Concavity in a coupling for two bosons and an impurity on a triangle

The bonds ⟨ij⟩ are 1–2, 1–3, 2–3. Two bosons hop with amplitude −t and an impurity with −t′. Two bosons on one site have energy U, and each boson on the impurity's site adds V. Bound the lowest eigenvalue E(V) over the whole range given, and at its midpoint the ground-state mean O of dH/dV, which is the number of bosons on the impurity's site.
  (a) t = 1; t′ = 2; U = −4; 4 ≤ V ≤ 8
  (b) t = 1; t′ = 4; U = 6; 0 ≤ V ≤ 4
  (c) t = 3; t′ = 1; U = 8; 4 ≤ V ≤ 8
  (d) t = 1; t′ = 2; U = 3; −6 ≤ V ≤ −2

Bounds are rounded outwards (lower ones down, upper ones up). Percentages come from the rounded numbers as printed.

(a) Let ψ depend on the particles' sites, in the order named. No off-diagonal element is positive, so by Perron–Frobenius some ground state is nonnegative and has every symmetry. Up to the site permutations (1 2 3) and (1 2), and exchanging the bosons, the amplitudes (with their weights) are ψ₁ on [1,1,1] (3), ψ₂ on [1,1,2] (6), ψ₃ on [1,2,1] (12), ψ₄ on [1,2,3] (6). The weight w counts the configurations that share an amplitude. H is symmetric for the squared norm Σ wψ², and ⟨H⟩ = Σ wψ(Hψ)/Σ wψ². On the amplitudes, H acts as
  (Hψ)₁ = (−4 + 2V)ψ₁ − 4ψ₂ − 4ψ₃
  (Hψ)₂ = −2ψ₁ − 6ψ₂ − 2ψ₃ − 2ψ₄
  (Hψ)₃ = −ψ₁ − ψ₂ + (−3 + V)ψ₃ − 3ψ₄
  (Hψ)₄ = −2ψ₂ − 6ψ₃

For any positive ψ, the lowest level is a weighted average of the entry-by-entry ratios Hψ/ψ, as the overlap of ψ with that nonnegative ground state shows. So the least ratio is a lower bound (Barta). Barta's bound at the two ends:
  at V = 4, ψ = (24, 57, 17, 26) gives Hψ = (−200, −476, −142, −216) and E ≥ −142/17 ≥ −8.36
  at V = 8, ψ = (13, 51, 10, 21) gives Hψ = (−88, −394, −77, −162) and E ≥ −394/51 ≥ −7.73
A minimum of linear functions is concave, so in between E lies above the chord through these bounds: E ≥ −8.99 + 0.1575V.

The trial state (4, 12, 3, 5) gives
  E ≤ [−912 − 6912 − 1440 − 1260 + (96 + 108)V]/(48 + 864 + 108 + 150) = (−10524 + 204V)/1170,
so −8.045 ≤ E(6) ≤ −7.94. The midpoint's ground state is a trial state at both ends, so E(midpoint ± s) ≤ E(midpoint) ± sO. Thus (−7.73 + 7.94)/2 ≤ O ≤ (−7.94 + 8.36)/2, or 0.105 ≤ O ≤ 0.210. Numerically (uncertified) E(6) ≈ −7.956 and O ≈ 0.155, so the range is 68% of |O|.

(b) Now
  (Hψ)₁ = (6 + 2V)ψ₁ − 8ψ₂ − 4ψ₃
  (Hψ)₂ = −4ψ₁ + 2ψ₂ − 2ψ₃ − 2ψ₄
  (Hψ)₃ = −ψ₁ − ψ₂ + (−5 + V)ψ₃ − 5ψ₄
  (Hψ)₄ = −2ψ₂ − 10ψ₃

Barta's bound at the two ends:
  at V = 0, ψ = (9, 9, 20, 20) gives Hψ = (−98, −98, −218, −218) and E ≥ −109/10 = −10.9
  at V = 4, ψ = (17, 25, 42, 55) gives Hψ = (−130, −212, −359, −470) and E ≥ −359/42 ≥ −8.55
The chord gives E ≥ −10.9 + 0.5875V.

The trial state (5, 6, 12, 14) gives
  E ≤ [−990 − 2160 − 20304 − 11088 + (150 + 1728)V]/(75 + 216 + 1728 + 1176) = (−34542 + 1878V)/3195,
so −9.725 ≤ E(2) ≤ −9.63. The ends then give (−8.55 + 9.63)/2 ≤ O ≤ (−9.63 + 10.9)/2, or 0.540 ≤ O ≤ 0.635. Numerically E(2) ≈ −9.638 and O ≈ 0.594, so the range is 16% of |O|.

(c) Now
  (Hψ)₁ = (8 + 2V)ψ₁ − 2ψ₂ − 12ψ₃
  (Hψ)₂ = −ψ₁ + 7ψ₂ − 6ψ₃ − 6ψ₄
  (Hψ)₃ = −3ψ₁ − 3ψ₂ + (−4 + V)ψ₃ − 4ψ₄
  (Hψ)₄ = −6ψ₂ − 8ψ₃

Barta's bound at the two ends:
  at V = 4, ψ = (23, 38, 43, 59) gives Hψ = (−224, −369, −419, −572) and E ≥ −419/43 ≥ −9.75
  at V = 8, ψ = (14, 36, 31, 57) gives Hψ = (−108, −290, −254, −464) and E ≥ −254/31 ≥ −8.20
The chord gives E ≥ −11.3 + 0.3875V.

The trial state (4, 8, 8, 13) gives
  E ≤ [−960 − 3552 − 11520 − 8736 + (96 + 768)V]/(48 + 384 + 768 + 1014) = (−24768 + 864V)/2214,
so −8.975 ≤ E(6) ≤ −8.84. The ends then give (−8.2 + 8.84)/2 ≤ O ≤ (−8.84 + 9.75)/2, or 0.320 ≤ O ≤ 0.455. Numerically E(6) ≈ −8.849 and O ≈ 0.395, so the range is 34% of |O|.

(d) Now
  (Hψ)₁ = (3 + 2V)ψ₁ − 4ψ₂ − 4ψ₃
  (Hψ)₂ = −2ψ₁ + ψ₂ − 2ψ₃ − 2ψ₄
  (Hψ)₃ = −ψ₁ − ψ₂ + (−3 + V)ψ₃ − 3ψ₄
  (Hψ)₄ = −2ψ₂ − 6ψ₃

Barta's bound at the two ends:
  at V = −6, ψ = (57, 17, 36, 20) gives Hψ = (−725, −209, −458, −250) and E ≥ −229/18 ≥ −12.73
  at V = −2, ψ = (46, 31, 58, 47) gives Hψ = (−402, −271, −508, −410) and E ≥ −254/29 ≥ −8.76
The chord gives E ≥ −6.775 + 0.9925V.

The trial state (13, 6, 12, 8) gives
  E ≤ [−1287 − 2160 − 11376 − 4032 + (1014 + 1728)V]/(507 + 216 + 1728 + 384) = (−18855 + 2742V)/2835,
so −10.745 ≤ E(−4) ≤ −10.51. The ends then give (−8.76 + 10.51)/2 ≤ O ≤ (−10.51 + 12.73)/2, or 0.875 ≤ O ≤ 1.110. Numerically E(−4) ≈ −10.522 and O ≈ 0.972, so the range is 24% of |O|.